Bottom of the lowest band, from local energies, in a simple cubic lattice with space group Pm3̄m

A particle in the infinite continuum has H = −∇² + V, where

V = C₁ + 0.5 C₂
C₁ = cos x + cos y + cos z
C₂ = cos(x + y) + cos(x − y) + cyclic

Lengths are in units of a/2π and energies of (2πħ/a)²/2m, for a cube of side a. Reciprocal vectors G = (h, j, l) have integer entries, and |G|² = h² + j² + l². Bound the least energy E₀, which is measured from V's mean. “+ cyclic” adds the two images, under x → y → z → x, of all the terms before it in its sum.

Bounds are rounded outwards (lower ones down, upper ones up). Percentages come from the printed numbers.

Term by term V ≥ −(1×3 + 0.5×6) = −6, and subdividing the cell proves V ≥ v = −2.01. To improve on E₀ ≥ −2.01, write H = (∇ + ∇S)†·(∇ + ∇S) + ε, with S real and periodic. Here ε = V + ∇²S − |∇S|² is the local energy of exp(−S). The first term is nonnegative and annihilates exp(−S), so min ε ≤ E₀ ≤ max ε (Barta).

Build S from C₁ and C₂. Each symmetrized wave C below has −∇²C = tC, so its coefficient in ∇Cᵢ·∇Cⱼ is that in CᵢCⱼ times (tᵢ + tⱼ − t)/2.

wave | t | size at most
C₁ | 1 | 3
C₂ | 2 | 6
C₃ = cos x cos y cos z | 3 | 1
C₄ = cos 2x + cos 2y + cos 2z | 4 | 3
C₅ = cos 2x cos y + cos 2x cos z + cyclic | 5 | 6
C₆ = cos 2x cos y cos z + cyclic | 6 | 3
C₇ = cos(2x + 2y) + cos(2x − 2y) + cyclic | 8 | 6

C₁² = 3/2 + C₂ + (1/2) C₄, so |∇C₁|² = 3/2 − (1/2) C₄
C₁C₂ = 2 C₁ + 6 C₃ + C₅, so ∇C₁·∇C₂ = 2 C₁ − C₅
C₂² = 3 + 2 C₂ + 2 C₄ + 4 C₆ + (1/2) C₇, so |∇C₂|² = 6 + 2 C₂ − 4 C₆ − C₇

For S = s₁C₁ + s₂C₂, ε has mean −1.5 s₁² − 6 s₂², and its terms include C₁ times 1 − s₁ − 4 s₁s₂ and C₂ times 0.5 − 2 s₂ − 2 s₂².

The coefficients 1 and 0.25 would make ∇²S cancel V. Tuned for a term-by-term estimate, S = 0.5 C₁ + 0.2 C₂ gives
ε = −0.615 + 0.1 C₁ + 0.02 C₂ + 0.125 C₄ + 0.2 C₅ + 0.16 C₆ + 0.04 C₇.
The waves add up to at most 2.7150 in size, so E₀ ≥ −3.330, which is no better than v.

Tuned for the true minimum, S = 0.46 C₁ + 0.17 C₂ gives
ε = −0.4908 + 0.2272 C₁ + 0.1022 C₂ + 0.1058 C₄ + 0.1564 C₅ + 0.1156 C₆ + 0.0289 C₇.
At (0, π, π), ε ≈ −0.860, and subdivision proves −0.861 ≤ ε ≤ 2.59 everywhere.

Since min ε is concave in S, it can be maximized numerically, and then proved by subdivision. The listed waves join S in order of their terms' sizes in the last ε above. The shortfall is measured from the upper end of −0.66785 ≤ E₀ ≤ −0.66784, which Ritz's method and a Schur complement give in 952 fully symmetric functions (the ground state is positive, so it has that symmetry).

waves in S | rounded coefficients of C₁, C₂ | E₀ ≥ | relative shortfall | time
C₁ and C₂ | 0.46, 0.17 | −0.849 | 27% | 0.2 s
+ C₅, C₆ | 0.48, 0.18 | −0.771 | 15% | 0.5 s
+ C₃, C₄, C₇ | 0.51, 0.18 | −0.697 | 4.4% | 0.6 s
+ 7 more from the previous row's ε | 0.53, 0.18 | −0.6742 | 0.95% | 0.9 s

Add one wave to C₁ and C₂ and optimize again. C₃ with a rounded coefficient of −0.15 gives E₀ ≥ −0.811 (removing 21% of the shortfall), C₄ with −0.021 gives −0.827 (12%), C₅ with 0.018 gives −0.784 (36%) and C₆ with 0.0044 gives −0.833 (8.8%). C₇ removes little or nothing.

Second-order perturbation theory gives −1²×(3/2)/1 − 0.5²×3/2 ≈ −1.875, which is provably too low, by about 181% of |E₀|.